A sum of squares for the Ising model in a tilted field on the complete bipartite graph of 2 + 4 sites

Each site has a spin ½ with Pauli matrices X, Y, Z, and a string is a product of these. Enclose the lowest eigenvalue E₀ of
  (a) H = −Z₁Z₃ − Z₁Z₄ − Z₁Z₅ − Z₁Z₆ − Z₂Z₃ − Z₂Z₄ − Z₂Z₅ − Z₂Z₆ − 2X₁ − 2X₂ − 2X₃ − 2X₄ − 2X₅ − 2X₆ − Z₁ − Z₂ − Z₃ − Z₄ − Z₅ − Z₆
  (b) H = −4Z₁Z₃ − 4Z₁Z₄ − 4Z₁Z₅ − 4Z₁Z₆ − 4Z₂Z₃ − 4Z₂Z₄ − 4Z₂Z₅ − 4Z₂Z₆ − 4X₁ − 4X₂ − X₃ − X₄ − X₅ − X₆ − Z₁ − Z₂ − Z₃ − Z₄ − Z₅ − Z₆
  (c) H = Z₁Z₃ + Z₁Z₄ + Z₁Z₅ + Z₁Z₆ + Z₂Z₃ + Z₂Z₄ + Z₂Z₅ + Z₂Z₆ − 2X₁ − 2X₂ − 2X₃ − 2X₄ − 2X₅ − 2X₆ − 2Z₁ − 2Z₂ − 2Z₃ − 2Z₄ − 2Z₅ − 2Z₆

Bounds are rounded outwards (lower ones down, upper ones up). Unless stated otherwise, percentages come from the rounded numbers as printed.

(a) Giving each term its own lowest eigenvalue, E₀ ≥ −26. The aim is to write the energy as a constant plus squares A†A, whose means cannot be negative. H is unchanged by the site permutations (3 4 5 6), (1 2) and (3 4). Average the ground state over the group that these generate, and write ≃ between operators that then have equal means. Then H ≃ −8Z₁Z₃ − 4X₁ − 8X₃ − 2Z₁ − 4Z₃. In A†A, two strings with real coefficients leave a cross term only if they commute, and a relative factor i reverses that. Take
  A₁ = 3 + 2Z₁ − 6Z₄ + 4iY₄
    A₁†A₁ = 65 + 12Z₁ − 36Z₄ − 24Z₁Z₄ − 48X₄ ≃ 65 + 12Z₁ − 36Z₃ − 24Z₁Z₃ − 48X₃
  A₂ = 2 − Z₂Z₄ − X₂ − Z₂
    A₂² = 7 − 4Z₂Z₄ − 4X₂ − 4Z₂ + 2Z₄ ≃ 7 − 4Z₁Z₃ − 4X₁ − 4Z₁ + 2Z₃
Let W = A₁†A₁ + 6A₂², and compare it with the energy term by term:
operator | coefficient in W | in 6H
Z₁Z₃ | −24 + 6·(−4) = −48 | −48
X₁ | 6·(−4) = −24 | −24
X₃ | −48 | −48
Z₁ | 12 + 6·(−4) = −12 | −12
Z₃ | −36 + 6·2 = −24 | −24
1 | 65 + 6·7 = 107 | 0
So 6H ≃ W − 107. As ⟨W⟩ ≥ 0, E₀ ≥ −107/6 ≥ −17.8334.

For an upper bound, take these blocks side by side (unnormalized, with Z = 1 on ↑):
  4|↑⟩ + |↓⟩ on site 1, with ⟨X₁⟩ = 8/17, ⟨Z₁⟩ = 15/17
  4|↑⟩ + |↓⟩ on site 2, with ⟨X₂⟩ = 8/17, ⟨Z₂⟩ = 15/17
  3|↑⟩ + |↓⟩ on site 3, with ⟨X₃⟩ = 3/5, ⟨Z₃⟩ = 4/5
  3|↑⟩ + |↓⟩ on site 4, with ⟨X₄⟩ = 3/5, ⟨Z₄⟩ = 4/5
  3|↑⟩ + |↓⟩ on site 5, with ⟨X₅⟩ = 3/5, ⟨Z₅⟩ = 4/5
  3|↑⟩ + |↓⟩ on site 6, with ⟨X₆⟩ = 3/5, ⟨Z₆⟩ = 4/5
A term's mean is the product of its parts' means in the blocks. This gives ⟨H⟩ = −(15/17)·(4/5) − (15/17)·(4/5) − (15/17)·(4/5) − (15/17)·(4/5) − (15/17)·(4/5) − (15/17)·(4/5) − (15/17)·(4/5) − (15/17)·(4/5) − 2·(8/17) − 2·(8/17) − 2·(3/5) − 2·(3/5) − 2·(3/5) − 2·(3/5) − 15/17 − 15/17 − 4/5 − 4/5 − 4/5 − 4/5 = −294/17 ≤ −17.2941.

Hence −17.8334 ≤ E₀ ≤ −17.2941, a gap of 3.1% of the trial energy's depth below the spectrum's mean (at 0). Numerically (uncertified) E₀ ≈ −17.3487, so the lower bound has 90% of the slack. Of the unrounded lower bound's slack in the ground state, in shares rounded to add up, the squares in turn hold 30%, 70%.

(b) Term by term, E₀ ≥ −50. Average as before. Then H ≃ −32Z₁Z₃ − 8X₁ − 4X₃ − 2Z₁ − 4Z₃. Take
  A₁ = 8 − 8Z₂Z₃ − 2X₂ + iY₄ + iY₅ + iZ₂Y₃ − iZ₂Y₄ − iZ₁Y₅
    A₁†A₁ = 137 − 128Z₂Z₃ − 32X₂ − 16X₃ − 4Y₂Y₃ + 4Y₂Y₄ + 2Y₄Y₅ + 2Z₂Y₃Y₄ − 2Z₂ − 2Z₁Y₄Y₅ + 2Z₂Y₃Y₅ − 2Z₂Y₄Y₅ − 2Z₁ − 2Y₃Y₄ − 2Z₁Z₂Y₃Y₅ + 2Z₁Z₂Y₄Y₅ ≃ 137 − 128Z₁Z₃ − 32X₁ − 16X₃ − 4Z₁
Let W = A₁†A₁:
operator | in W | in 4H
Z₁Z₃ | −128 | −128
X₁ | −32 | −32
X₃ | −16 | −16
Z₁ | −4 | −8
Z₃ | 0 | −16
1 | 137 | 0
So 4H ≃ W − 137 − 4Z₁ − 16Z₃. As ⟨W⟩ ≥ 0 and no string's mean exceeds 1 in size, E₀ ≥ (−137 − 4 − 16)/4 = −157/4 = −39.25.

For an upper bound, take these blocks side by side:
  7|↑↑↑⟩ + |↓↑↑⟩ on sites 1, 4 and 6, with ⟨X₁⟩ = 7/25, ⟨Z₁⟩ = ⟨Z₁Z₄⟩ = ⟨Z₁Z₆⟩ = 24/25, ⟨X₄⟩ = ⟨X₆⟩ = 0, ⟨Z₄⟩ = ⟨Z₆⟩ = 1
  7|↑↑↑⟩ + |↓↑↑⟩ on sites 2, 3 and 5, with ⟨X₂⟩ = 7/25, ⟨Z₂⟩ = ⟨Z₂Z₃⟩ = ⟨Z₂Z₅⟩ = 24/25, ⟨X₃⟩ = ⟨X₅⟩ = 0, ⟨Z₃⟩ = ⟨Z₅⟩ = 1
This gives ⟨H⟩ = −4·(24/25) − 4·(24/25) − 4·(24/25) − 4·(24/25) − 4·(24/25) − 4·(24/25) − 4·(24/25) − 4·(24/25) − 4·(7/25) − 4·(7/25) − 24/25 − 24/25 − 1 − 1 − 1 − 1 = −38.88.

Hence −39.25 ≤ E₀ ≤ −38.88, a gap of 0.95% of the trial energy's depth below the spectrum's mean (at 0). Numerically E₀ ≈ −39.1578, so the upper bound has 75% of the slack.

(c) Term by term, E₀ ≥ −32. Average as before. Then H ≃ 8Z₁Z₃ − 4X₁ − 8X₃ − 4Z₁ − 8Z₃. Take
  A₁ = 5 + 3Z₂Z₄ − 4X₂ + iZ₂Y₃ − iZ₂Y₄ + iZ₂Y₅ + iZ₂Y₆ − Z₁Z₂
    A₁†A₁ = 55 + 30Z₂Z₄ − 40X₂ − 10Z₁Z₂ − 6X₄ − 6Z₁Z₄ − 8Y₂Y₃ + 8Y₂Y₄ − 8Y₂Y₅ − 8Y₂Y₆ − 2Y₃Y₄ + 2Y₃Y₅ + 2Y₃Y₆ − 2Y₄Y₅ − 2Y₄Y₆ + 2Y₅Y₆ ≃ 55 + 24Z₁Z₃ − 40X₁ − 10Z₁Z₂ − 6X₃ − 16Y₁Y₃
  A₂ = 5 + 2X₃ − 2Z₁ − 3Z₂ − 10Z₃ + iY₂ + 7iY₃ − iZ₂Y₃
    A₂†A₂ = 193 − 120X₃ − 20Z₁ − 44Z₂ − 128Z₃ − 8Z₁X₃ + 8Z₂X₃ + 64Z₂Z₃ + 12Z₁Z₂ + 40Z₁Z₃ − 6X₂ + 14Y₂Y₃ ≃ 193 − 120X₃ − 64Z₁ − 128Z₃ + 104Z₁Z₃ + 12Z₁Z₂ − 6X₁ + 14Y₁Y₃
Let W = A₁†A₁ + A₂†A₂:
operator | in W | in 16H
Z₁Z₃ | 24 + 104 = 128 | 128
X₁ | −40 − 6 = −46 | −64
X₃ | −6 − 120 = −126 | −128
Z₁ | −64 | −64
Z₃ | −128 | −128
Z₁Z₂ | −10 + 12 = 2 | 0
Y₁Y₃ | −16 + 14 = −2 | 0
1 | 55 + 193 = 248 | 0
So 16H ≃ W − 248 − 18X₁ − 2X₃ − 2Z₁Z₂ + 2Y₁Y₃. Thus E₀ ≥ (−248 − 18 − 2 − 2 − 2)/16 = −17.

For an upper bound, take these blocks side by side:
  2|↑↑⟩ + |↑↓⟩ + 4|↓↑⟩ + |↓↓⟩ on sites 1 and 5, with ⟨X₁⟩ = ⟨Z₅⟩ = 9/11, ⟨Z₁⟩ = ⟨Z₁Z₅⟩ = −6/11, ⟨X₅⟩ = 6/11
  2|↑↑⟩ + |↑↓⟩ + 4|↓↑⟩ + |↓↓⟩ on sites 2 and 3, with ⟨X₂⟩ = ⟨Z₃⟩ = 9/11, ⟨Z₂⟩ = ⟨Z₂Z₃⟩ = −6/11, ⟨X₃⟩ = 6/11
  3|↑⟩ + |↓⟩ on site 4, with ⟨X₄⟩ = 3/5, ⟨Z₄⟩ = 4/5
  3|↑⟩ + |↓⟩ on site 6, with ⟨X₆⟩ = 3/5, ⟨Z₆⟩ = 4/5
This gives ⟨H⟩ = (−6/11)·(9/11) + (−6/11)·(4/5) − 6/11 + (−6/11)·(4/5) − 6/11 + (−6/11)·(4/5) + (−6/11)·(9/11) + (−6/11)·(4/5) − 2·(9/11) − 2·(9/11) − 2·(6/11) − 2·(3/5) − 2·(6/11) − 2·(3/5) − 2·(−6/11) − 2·(−6/11) − 2·(9/11) − 2·(4/5) − 2·(9/11) − 2·(4/5) = −9604/605 ≤ −15.8743.

Hence −17 ≤ E₀ ≤ −15.8743, a gap of 7.1% of the trial energy's depth below the spectrum's mean (at 0). Numerically E₀ ≈ −16.1097, so the lower bound has 79% of the slack. The squares hold 15%, 36%, and the leftover terms 49%.